Building Bazley's bound for ¹A′, ³A′ and ³A″ in BeHeH⁵⁺ (isosceles triangle with apex angle 90°, R = 2 bohr)

Two electrons move in the continuum around fixed nuclei: Be and H are each a distance R from He, at an angle of 90°, where R = 2. In atomic units Ĥ = h₁ + h₂ + 1/r₁₂, with h = −∇²/2 − 4/r_Be − 2/r_He − 1/r_H. Energies omit the nuclear repulsion, 2/2 + 8/2 + 4/2.828 ≈ 6.414. The point group is Cs, with Be at (0.90, 0, 0), He at (−0.99, −0.63, 0) and H at (−1.63, 1.26, 0). In each of the sectors ¹A′ (totally symmetric), ³A′ and ³A″ (transforming like z), the levels are E₀ ≤ E₁ ≤ …, with each multiplet counted once. Which configurations carry the lower bound on E₀?

Bounds are rounded outwards (lower ones down, upper ones up). Gaps and percentages come from the printed numbers.

The states of h below −1.43 are counted by the eigenvalues above 1 of its Birman–Schwinger kernel. Expanding that in 1950 Sturmians, with a bound on the rest, shows that eigenvalue number 22 is at most 0.979, so there are only 21: 15×a′ + 6×a″. Gaussian orbitals |i⟩ approximate those, and 2×a″ + 6×a′ more, marked °, allow for correlation. Bounds on their residuals prove h ≥ Σ eᵢ|i⟩⟨i| − 1.43(1 − P), where P projects on all 29. These are the main ones used below, with their radius about the centre of charge, their mean inverse distance from each kind of centre (which shows where they sit) and their e:

orbital | √⟨r²⟩ | ⟨1/r_Be⟩ | ⟨1/r_He⟩ | ⟨1/r_H⟩ | e
1a′ | 0.992 | 4.01 | 0.50 | 0.35 | −9.382
2a′ | 1.25 | 0.62 | 1.85 | 0.51 | −4.634
3a′ | 1.42 | 0.93 | 0.63 | 0.50 | −3.394
1a″ | 1.47 | 1.00 | 0.52 | 0.37 | −3.317
4a′ | 1.4 | 1.00 | 0.96 | 0.41 | −3.246
5a′ | 2.0 | 1.05 | 0.38 | 0.30 | −3.028
2a″ | 1.9 | 0.58 | 0.67 | 0.45 | −2.389
7a′ | 2.3 | 0.49 | 0.65 | 0.41 | −2.204
4a″ | 2.9 | 0.50 | 0.36 | 0.28 | −1.772
12a′ | 3.5 | 0.51 | 0.27 | 0.23 | −1.604
5a″ | 2.8 | 0.44 | 0.44 | 0.40 | −1.556
7a″° | 1.8 | 1.22 | 0.70 | 0.37 | −1.188
16a′° | 2.1 | 0.76 | 0.96 | 0.53 | −1.062
8a″° | 2.0 | 1.34 | 0.55 | 0.35 | −0.631
19a′° | 1.6 | 1.88 | 0.90 | 0.38 | −0.341
20a′° | 1.9 | 1.22 | 1.97 | 0.41 | −0.131
21a′° | 1.9 | 3.48 | 0.53 | 0.35 | 0.039

Without repulsion a configuration has its bare energy, the sum of its e. A state with an electron outside P is only known to lie above −9.382 − 1.43 = −10.812, a ceiling on every bound from these orbitals. Bazley's projection restores part of the repulsion: by Cauchy–Schwarz, 1/r₁₂ is at least the operator that is (Q r₁₂ Q)⁻¹ on a set Q of configurations and 0 elsewhere, so that replacement lowers every level. A bound is set either by an eigenvalue of the matrix inside Q or by something left outside. Q starts from the lowest configuration. Each later step adds the lowest one outside if that holds the bound down, and otherwise the one that gains most at that step. The first few give a certificate: with their bare energies D on a diagonal and a rounded matrix M ≥ Q r₁₂ Q, completing squares in D + M⁻¹ − x leaves as many negative ones as there are eigenvalues below x. That is done with the exact M⁻¹ and shown rounded, without terms under 0.0005, and rounding M and x can leave it a little below the table's row for the same configurations. The conclusions use each table's last row, and not these short certificates.

¹A′ has 21·22/2 (a′⊗a′) + 8·9/2 (a″⊗a″) = 267 configurations. From above, 128 correlated Gaussians give −16.3734, which leaves 2.3906 to recover from bare (1a′)².

added to Q | its bare energy | bound set by | E₀ ≥ | recovered
(1a′)² | −9.382 − 9.382 = −18.764 | Q's matrix | −16.934 | 76.5%
1a′ 21a′° | −9.382 + 0.039 = −9.343 | Q's matrix | −16.897 | 78.1%
1a′ 5a′ | −9.382 − 3.028 = −12.410 | Q's matrix | −16.852 | 80.0%
1a′ 12a′ | −9.382 − 1.604 = −10.986 | Q's matrix | −16.826 | 81.1%
1a′ 4a′ | −9.382 − 3.246 = −12.628 | Q's matrix | −16.809 | 81.8%
1a′ 2a′ | −9.382 − 4.634 = −14.016 | Q's matrix | −16.799 | 82.2%
1a′ 20a′° | −9.382 − 0.131 = −9.513 | Q's matrix | −16.790 | 82.6%
all 267 |  | Q's matrix | −16.637 | 89.0%

For the first three, with x = −16.855:

rows of M | rows of M⁻¹, to four decimals | diagonal of D + M⁻¹ − x
0.547  −0.118  −0.121 | 1.9244  0.2334  0.2073 | 0.0154
−0.118  1.171  −0.223 | 0.2334  0.9095  0.1682 | 8.4215
−0.121  −0.223  1.374 | 0.2073  0.1682  0.7734 | 5.2184

The quadratic form is about 8.422(v₂ + 0.028v₁ + 0.020v₃)² + 5.215(v₃ + 0.039v₁)² + 0.0010v₁². Outside Q nothing is below 1a′ 2a′ at −14.016, so E₀ ≥ −16.855, against the table's −16.852.

³A′ has 21·20/2 (a′⊗a′) + 8·7/2 (a″⊗a″) = 238 configurations. From above, 256 correlated Gaussians give −13.4091, which leaves 0.6069 to recover from bare 1a′ 2a′.

added to Q | its bare energy | bound set by | E₀ ≥ | recovered
1a′ 2a′ | −9.382 − 4.634 = −14.016 | Q's matrix | −13.488 | 87.0%
1a′ 4a′ | −9.382 − 3.246 = −12.628 | Q's matrix | −13.473 | 89.5%
1a′ 7a′ | −9.382 − 2.204 = −11.586 | Q's matrix | −13.470 | 90.0%
1a′ 16a′° | −9.382 − 1.062 = −10.444 | Q's matrix | −13.468 | 90.3%
2a′ 5a′ | −4.634 − 3.028 = −7.662 | Q's matrix | −13.467 | 90.5%
2a′ 4a′ | −4.634 − 3.246 = −7.880 | Q's matrix | −13.465 | 90.8%
2a′ 19a′° | −4.634 − 0.341 = −4.975 | Q's matrix | −13.463 | 91.1%
all 238 |  | Q's matrix | −13.451 | 93.1%

For the first three, with x = −13.471:

rows of M | rows of M⁻¹, to four decimals | diagonal of D + M⁻¹ − x
1.892  −0.368  −0.175 | 0.5580  0.1336  0.0373 | 0.0130
−0.368  1.529  0.030 | 0.1336  0.6861  0.0011 | 1.5291
−0.175  0.030  2.513 | 0.0373  0.0011  0.4005 | 2.2855

The quadratic form is about 2.286(v₃ + 0.016v₁)² + 1.529(v₂ + 0.087v₁)² + 0.0007v₁². Outside Q nothing is below 1a′ 3a′ at −12.776, so E₀ ≥ −13.471, against the table's −13.470.

³A″ has 21·8 (a′⊗a″) = 168 configurations. From above, 256 correlated Gaussians give −11.8499, which leaves 0.8491 to recover from bare 1a′ 1a″.

added to Q | its bare energy | bound set by | E₀ ≥ | recovered
1a′ 1a″ | −9.382 − 3.317 = −12.699 | Q's matrix | −11.954 | 87.7%
1a′ 4a″ | −9.382 − 1.772 = −11.154 | Q's matrix | −11.940 | 89.4%
1a′ 8a″° | −9.382 − 0.631 = −10.013 | Q's matrix | −11.926 | 91.0%
1a′ 2a″ | −9.382 − 2.389 = −11.771 | Q's matrix | −11.920 | 91.7%
1a′ 7a″° | −9.382 − 1.188 = −10.570 | Q's matrix | −11.917 | 92.1%
1a″ 5a′ | −3.317 − 3.028 = −6.345 | Q's matrix | −11.913 | 92.6%
1a′ 5a″ | −9.382 − 1.556 = −10.938 | Q's matrix | −11.911 | 92.8%
all 168 |  | Q's matrix | −11.891 | 95.2%

For the first three, with x = −11.928:

rows of M | rows of M⁻¹, to four decimals | diagonal of D + M⁻¹ − x
1.343  −0.310  −0.168 | 0.7906  0.1263  0.1344 | 0.0196
−0.310  2.614  −0.633 | 0.1263  0.4437  0.1908 | 1.2177
−0.168  −0.633  1.583 | 0.1344  0.1908  0.7223 | 2.6373

The quadratic form is about 2.637(v₃ + 0.051v₁ + 0.072v₂)² + 1.204(v₂ + 0.097v₁)² + 0.0014v₁². Outside Q nothing is below 1a′ 2a″ at −11.771, so E₀ ≥ −11.928, against the table's −11.926.

Taking out of the full Q every configuration with an orbital of one symmetry lowers the bounds by:

orbitals | ¹A′ | ³A′ | ³A″
a′ | 2.127 (to bare (1a′)²) | 0.565 (to bare 1a′ 2a′) | 0.808 (to bare 1a′ 1a″)
a″ | 0.023 | 0.001 | 0.808 (to bare 1a′ 1a″)

The full bounds took 23 s. In the vector that attains each (uncertified), the slack comes from the projected repulsion and from replacing h by e. Those two parts reach from the unrounded bound up to that vector's own true energy, and so need not add up to the gap to the Gaussians' upper bound. That gap is also given relative to the ionization energy (the ion's ground energy, from a separate trial function, less this level's upper bound: −9.357 + 16.373 = 7.016 for ¹A′, −9.357 + 13.409 = 4.052 for ³A′, −9.357 + 11.849 = 2.492 for ³A″).

sector | leading weights | true − projected repulsion | ⟨h₁ + h₂⟩ − bare | gap
¹A′ | (1a′)² 0.989, 1a′ 5a′ 0.0029, 1a′ 21a′° 0.0021 | 2.2739 − 2.0460 = 0.2279 | 0.0598 | 0.2636 (3.8%)
³A′ | 1a′ 2a′ 0.988, 1a′ 4a′ 0.0089, 1a′ 3a′ 0.0011 | 0.5490 − 0.5472 = 0.0018 | 0.0408 | 0.0419 (1.0%)
³A″ | 1a′ 1a″ 0.939, 1a′ 2a″ 0.044, 1a′ 4a″ 0.010 | 0.7520 − 0.7367 = 0.0153 | 0.0362 | 0.0411 (1.6%)